Sharing the kinetic energy among the terms of the potential −0.5/r^(3/2) − 10/√r + r^(3/2)

In the continuum in three dimensions, H = −∇² + V(r) (ħ = 1, mass ½), with V(r) = −0.5/r^(3/2) − 10/√r + r^(3/2). Bound the lowest level E for ℓ = 0, ℓ = 2 and ℓ = 4 by splitting H into three one-term problems. Errors, in brackets, are relative to the kinetic energy.

Bounds are rounded outwards (lower ones down, upper ones up), and the scaled levels ε are rounded down. Errors come from the printed numbers.

Give each term a share x of T = −∇². The lowest level of a sum is at least the sum of the lowest levels, which by scaling are 0.0625ε/x³ for −0.5/r^(3/2), 10^(4/3) ε/x^(1/3) for −10/√r and x^(3/7) ε for r^(3/2). Each ε is the level for coefficients of unit size. It depends on λ, where the centrifugal term is (λ² − ¼)/r². Validated node counts bound ε from below. The best shares make ⟨T⟩ equal in the pieces' own ground states. Next, λ²/r² can have its own shares y, so that a piece's kinetic part is proportional to x(−d²/dr² − 1/(4r²)) + yλ²/r², and its own λ is λ√(y/x). The best y make the pieces agree on ⟨1/r²⟩ too. Moments are uncertified, as is a piece's slack, which is its energy in the true state minus its lowest level. Errors are measured from the middle of the true level's interval.

For ℓ = 0, λ = 0.5, and the true level has −10.62499 < E < −10.62498, ⟨T⟩ ≈ 5.75 and ⟨1/r²⟩ ≈ 11.0. With ε = −0.29863, −0.438042 and 2.70809, equal shares give −0.504 − 13.611 + 1.691, or E ≥ −12.43 (31%), and ⟨T⟩ ≈ 4.54, 13.6 and 2.17. Shares 0.313, 0.628 and 0.059 give −0.609 − 11.020 + 0.805, or E ≥ −10.83 (3.6%), with ⟨T⟩ ≈ 5.83, 5.85 and 5.85, and ⟨1/r²⟩ ≈ 14.1, 10.4 and 8.08. With both kinds of share:
term | x | y | own λ | ε | level | ⟨1/r²⟩ | share of slack
−0.5/r^(3/2) | 0.17 | 0.442 | 0.80623 | −0.0455698 | −0.5797 | 11.1 | 48%
−10/√r | 0.734 | 0.5277 | 0.42395 | −0.4589 | −10.9602 | 11.2 | 5%
r^(3/2) | 0.096 | 0.0303 | 0.28090 | 2.35279 | 0.8618 | 11.1 | 47%
This sums to E ≥ −10.679 (0.94%), so y removes 74% of the error. The radial function exp(−½r/b) has ⟨H⟩ ≈ 0.25/b² − 0.221557/b^(3/2) − 6.6467/√b + 5.81586b^(3/2). At b = 0.207 that is 5.8344 − 2.3525 − 14.6090 + 0.5477, so E ≤ −10.579 (0.80%). The radial function exp(−½(r/b)^1.1) has ⟨H⟩ ≈ 0.3529315/b² − 0.2817997/b^(3/2) − 7.271015/√b + 4.26481b^(3/2). At b = 0.247 that is 5.78491 − 2.29559 − 14.63008 + 0.52353, so E ≤ −10.6172 (0.14%).

For ℓ = 2, λ = 2.5, and the true level has −2.004920 < E < −2.004919, ⟨T⟩ ≈ 3.93 and ⟨1/r²⟩ ≈ 0.483. With ε = −0.000197046, −0.221506 and 5.70515, equal shares give −0.0003 − 6.883 + 3.563, or E ≥ −3.33 (34%), and ⟨T⟩ ≈ 0.00299, 6.88 and 4.58. Shares 0.0554, 0.5076 and 0.437 give −0.0724 − 5.9824 + 4.0012, or E ≥ −2.054 (1.2%), with ⟨T⟩ ≈ 3.92, 3.93 and 3.92, and ⟨1/r²⟩ ≈ 0.551, 0.504 and 0.456. With both kinds of share:
term | x | y | own λ | ε | level | ⟨1/r²⟩
−0.5/r^(3/2) | 0.014 | 0.0644 | 5.3619 | −0.0000030323 | −0.06907 | 0.483
−10/√r | 0.37 | 0.5476 | 3.0414 | −0.199079 | −5.97436 | 0.484
r^(3/2) | 0.616 | 0.388 | 1.9841 | 4.96364 | 4.03293 | 0.483
This sums to E ≥ −2.0105 (0.14%), so y removes 89% of the error. The radial function r² exp(−½(r/b)^1.5) has ⟨H⟩ ≈ 1.5343564/b² − 0.136364/b^(3/2) − 6.294795/√b + 4.6666667b^(3/2). At b = 0.625 that is 3.927952 − 0.275981 − 7.962356 + 2.305827, so E ≤ −2.00455 (0.0094%).

For ℓ = 4, λ = 4.5, and the true level has 2.040570 < E < 2.040571, ⟨T⟩ ≈ 4.71 and ⟨1/r²⟩ ≈ 0.197. With ε = −0.00000809249, −0.159171 and 8.45069, equal shares give −0.00001 − 4.946 + 5.277, or E ≥ 0.33 (36%), and ⟨T⟩ ≈ 0.000123, 4.95 and 6.79. Shares 0.0238, 0.346 and 0.6302 give −0.0375 − 4.8847 + 6.9335, or E ≥ 2.011 (0.63%), with ⟨T⟩ ≈ 4.73, 4.71 and 4.72, and ⟨1/r²⟩ ≈ 0.217, 0.204 and 0.193. With both kinds of share:
term | x | y | own λ | ε | level | ⟨1/r²⟩
−0.5/r^(3/2) | 0.0048 | 0.0262 | 10.513 | −0.0000000640836 | −0.03622 | 0.198
−10/√r | 0.21 | 0.37 | 5.9732 | −0.134459 | −4.87360 | 0.197
r^(3/2) | 0.7852 | 0.6038 | 3.9461 | 7.70742 | 6.94865 | 0.197
This sums to E ≥ 2.0388 (0.038%), so y removes 94% of the error. The radial function r⁴ exp(−½(r/b)^1.7) has ⟨H⟩ ≈ 3.325681/b² − 0.1105477/b^(3/2) − 5.953914/√b + 5.153767b^(3/2). At b = 0.84 that is 4.713267 − 0.143592 − 6.496253 + 3.967745, so E ≤ 2.04117 (0.013%).